A two-dimensional donor with mass ratio 5, odd in z: bounding the mean radius from both sides by a moment bootstrap

An electron moves in the xz plane at distance r from a charge 1 fixed at the origin, and at distance ρ from the z axis. Its mass is 5 along z and 1 across, so throughout, the z terms of ∇² and of products of gradients are divided by 5. E is the lowest level that is odd in z. In the crystal's effective atomic units
  H = −∇²/2 + V, with V = −1/r.
Take it as known from a trial state that E ≤ −0.683586. The trial state's other means are not bounds, however. The task is to bound the mean radius in the exact state, without a basis set.

The configurations are 0 ≤ ρ ≤ r. The lowest state is unique and has no nodes beyond those that its symmetry forces, so it is χ times a function of r and ρ², where χ = z. As ∇²χ = 0, ∇²(χf) = χΔf, where Δf = ∇²f + 2∇χ·∇f/χ. Then, off the axis,
  |∇r|² = 1/5 + 4ρ²/(5r²), |∇ρ|² = 1, ∇r·∇ρ = ρ/r, Δr = 7/(5r) − 4ρ²/(5r³), Δρ = 0.
The quantity to bound is the mean of O = r. In the trial state, which comes from a large variational calculation, this mean is about 1.00 (computed).

Let ψ be the lowest state, ⟨X⟩ the mean of X with weight |ψ|², and g = ∇ ln(ψ/χ). For any function f, ⟨f(H − E)⟩ = 0, which after integrating by parts reads
  ⟨f|g|²/2 + f(V − E) − Δf/4⟩ = 0.
For any vector field Y, integrating by parts gives
  ⟨Y·g + div Y/2⟩ = 0,
where div includes the weight |χ|², so that div(h∇v) = ∇h·∇v + hΔv. Here Y and ∇f must stay bounded near the charges, have no jumps, and grow at most like a power, so that no boundary term is left. The bootstrap keeps a few of these identities, forgets that they come from a wave function, and allows any probability distribution of the configuration and of g that satisfies them. The bound is the most extreme mean of any allowed distribution. An identity that this distribution already satisfies can't improve it alone. One that it violates may not either, if other distributions tie with it. To prove a bound, add the identities with multipliers, so that f and Y become sums, and κ multiplies the virial theorem, ⟨|g|²/2 − V′/2⟩ = 0, where V′ is the derivative of V with respect to a dilation, which multiplies each term by its degree in length. Completing the square in g gives
  ⟨f(V − E) − κV′/2 − Δf/4 + div Y/2 − |Y|²/(2(f + κ))⟩ ≤ 0, provided that f ≥ 0 and f + κ ≥ 0.
As f ≥ 0, this stays true with E raised to −0.683586. Call the function in these brackets U. Then if O + U ≥ C everywhere, ⟨O⟩ ≥ C, and if O − U ≤ C everywhere, ⟨O⟩ ≤ C. “Proved” means that this was verified rigorously for all configurations by Bernstein subdivision. Proved bounds are rounded outwards. Limits are for ε → 0⁺, and a vanishing probability can still add to a mean that is large there. The distributions are rounded, so they meet even the kept identities only to within about 3% of their terms.

Each round scans a list of 17 simple identities for single additions, taking each f with its matching Y. It also looks for groups, by adding all the identities up to some degree and, if they gain, dropping the least useful in turn. It sets aside additions that gain too little, are numerically doubtful, or would bring more than 6 new identities or 14 in all. Of the rest it keeps the one with the largest estimate of ln(old gap/new gap)/(n + 1), even if another has a better bound. Here n is the number of identities added, and the gap is to the trial state's mean of O. Any other additions shown are picked afterwards, and only if their bounds are worse and don't nearly tie. The tests on the distributions also come afterwards, and play no part in the choice.

First the lower bound. Start with (1) and (2):
  (1) f = 1: ⟨|g|²⟩/2 − ⟨1/r⟩ − E = 0.
  (2) Y = ∇r: ⟨∇r·g⟩ + 7⟨1/r⟩/10 − 2⟨ρ²/r³⟩/5 = 0.
With f = 0.001 and Y = 0.01∇r, ⟨O⟩ ≥ 0.04 is proved.

Round 1. Some of the candidate identities:
  (3) f = ρ²: ⟨ρ²|g|²⟩/2 − 1/2 − ⟨ρ²/r⟩ − E⟨ρ²⟩ = 0.
  (4) Y = ρ²∇r: ⟨ρ²∇r·g⟩ + 17⟨ρ²/r⟩/10 − 2⟨ρ⁴/r³⟩/5 = 0.
  (5) The virial theorem, from ⟨[H, G]⟩ = 0 for the generator G of dilations: ⟨|g|²⟩/2 − ⟨1/r⟩/2 = 0.
  (6) f = r²: ⟨r²|g|²⟩/2 − 4/5 − ⟨r⟩ − E⟨r²⟩ = 0.
  (7) Y = r²∇r: ⟨r²∇r·g⟩ + 9⟨r⟩/10 + 2⟨ρ²/r⟩/5 = 0.
  (8) Y = ρ∇ρ: ⟨ρ∇ρ·g⟩ + 1/2 = 0.
  (9) Y = r∇r: ⟨r∇r·g⟩ + 4/5 = 0.
  (10) f = r: ⟨r|g|²⟩/2 − 7⟨1/r⟩/20 + ⟨ρ²/r³⟩/5 − 1 − E⟨r⟩ = 0.
Adding identities to those kept so far would give (computed):
  (3) and (4): no gain (meaning under about 1% of what is left to gain)
  (5): ⟨O⟩ ≥ 0.10
  (6) and (7): no gain
  (3), (5), (6), (8) and (9): ⟨O⟩ ≥ 0.54
  (9) and (10): ⟨O⟩ ≥ 0.09
Keep (3), (5), (6), (8) and (9). Leaving one of them out would give, for example (computed):
  (5), (6), (8) and (9) alone: ⟨O⟩ ≥ 0.42
  (3), (6), (8) and (9) alone: ⟨O⟩ ≥ 0.31
With f = 0.002 + 0.7r² − 0.67ρ², Y = (0.51 + 3.1r)∇r − 2.65ρ∇ρ and κ = 0.3, ⟨O⟩ ≥ 0.52 is proved.
One more round was tried, but did not end in a better proved bound.

Now the upper bound. Start with (1) and (2).
No bound is found with these alone, so the search first adds (6) and (7).
With f = 0.00004 + 1.1r² and Y = (0.005 + r²)∇r, ⟨O⟩ ≤ 1.43 is proved.

Round 1. Some of the candidate identities:
  (11) Y = rρ∇ρ: ⟨rρ∇ρ·g⟩ + ⟨r⟩/2 + ⟨ρ²/r⟩/2 = 0.
Adding identities to those kept so far would give (computed):
  (8): ⟨O⟩ ≤ 1.28
  (11): ⟨O⟩ ≤ 1.12
  (5): no gain
  (9) and (10): ⟨O⟩ ≤ 1.34
Keep (11). With f = 0.03 + 1.2r² and Y = (0.15 + 2.6r²)∇r − 1.2rρ∇ρ, ⟨O⟩ ≤ 1.12 is proved.

Round 2. Adding identities to those kept so far would give (computed):
  (5): ⟨O⟩ ≤ 1.114
  (8) and (9): ⟨O⟩ ≤ 1.052
  (9) and (10): ⟨O⟩ ≤ 1.098
  (8): ⟨O⟩ ≤ 1.070
  (9): ⟨O⟩ ≤ 1.105
Keep (8) and (9). With f = 1.255r² and Y = (3.28r² − 0.4r)∇r + (0.57ρ − 1.815rρ)∇ρ, ⟨O⟩ ≤ 1.053 is proved.

Round 3. Adding identities to those kept so far would give (computed):
  (5): no gain
  (3) and (4): ⟨O⟩ ≤ 1.030
Keep (3) and (4). Leaving one of them out would give, for example (computed):
  (4) alone: no gain
  (3) alone: ⟨O⟩ ≤ 1.043
With f = 1.554r² − 0.55ρ² and Y = (−0.5r + 3.92r² − 0.12ρ²)∇r + (0.78ρ − 2.66rρ)∇ρ, ⟨O⟩ ≤ 1.031 is proved.
The allowed distribution with the largest ⟨O⟩ is about this one (computed), which no wave function has:
  probability 0.42 at r = 0.72, ρ = 0 (along the axis), with g = −2.08∇r
  probability 0.32 at r = 1.81, ρ = 1.37 (at 49° to the axis), with g = −2.89∇r + 1.36∇ρ
  probability 0.16 at r = 0.5, ρ = 0.5 (perpendicular to the axis), with g = −2.79∇r + 1.1∇ρ
  probability 0.1 at r = 0.5, ρ = 0 (along the axis), with g = −1.88∇r

Round 4. Some of the candidate identities, tested on this distribution with E = −0.683586:
  (12) Y = ρ³∇ρ: ⟨ρ³∇ρ·g⟩ + 3⟨ρ²⟩/2 = 0.
    Here the left side is −0.715 + 0.961 ≈ 0.246.
  (13) Y = r²ρ∇ρ: ⟨r²ρ∇ρ·g⟩ + ⟨r²⟩/2 + ⟨ρ²⟩ = 0.
    Here the left side is −1.22 + 0.67 + 0.64 ≈ 0.09.
  (14) f = r³: ⟨r³|g|²⟩/2 − 27⟨r⟩/20 − 3⟨ρ²/r⟩/5 − ⟨r²⟩ − E⟨r³⟩ = 0.
    Here the left side is 1.43 − 1.37 − 0.25 − 1.33 + 1.43 ≈ −0.09.
  (15) Y = r³∇r: ⟨r³∇r·g⟩ + ⟨r²⟩ + 4⟨ρ²⟩/5 = 0.
    Here the left side is −1.76 + 1.33 + 0.51 ≈ 0.08.
  (5) as above.
    Here the left side is 0.669 − 0.640 ≈ 0.029.
  (10) as above.
    Here the left side is 0.67 − 0.45 + 0.08 − 1.00 + 0.69 ≈ −0.01.
Adding identities to those kept so far would give (computed):
  (12), (13), (14) and (15): ⟨O⟩ ≤ 1.0211
  (5): no gain
  (10): no gain
Keep (12), (13), (14) and (15). Leaving one of them out would give, for example (computed):
  (12), (13) and (14) alone: ⟨O⟩ ≤ 1.0239
  (12), (14) and (15) alone: ⟨O⟩ ≤ 1.0267
With f = 1.578r² − 0.7ρ² + 0.039r³ and Y = (−0.65r + 4.09r² − 0.21ρ² + 0.1r³)∇r + (0.885ρ − 2.804rρ − 0.14r²ρ + 0.0856ρ³)∇ρ, ⟨O⟩ ≤ 1.0216 is proved.

Together, 0.52 ≤ ⟨O⟩ ≤ 1.0216.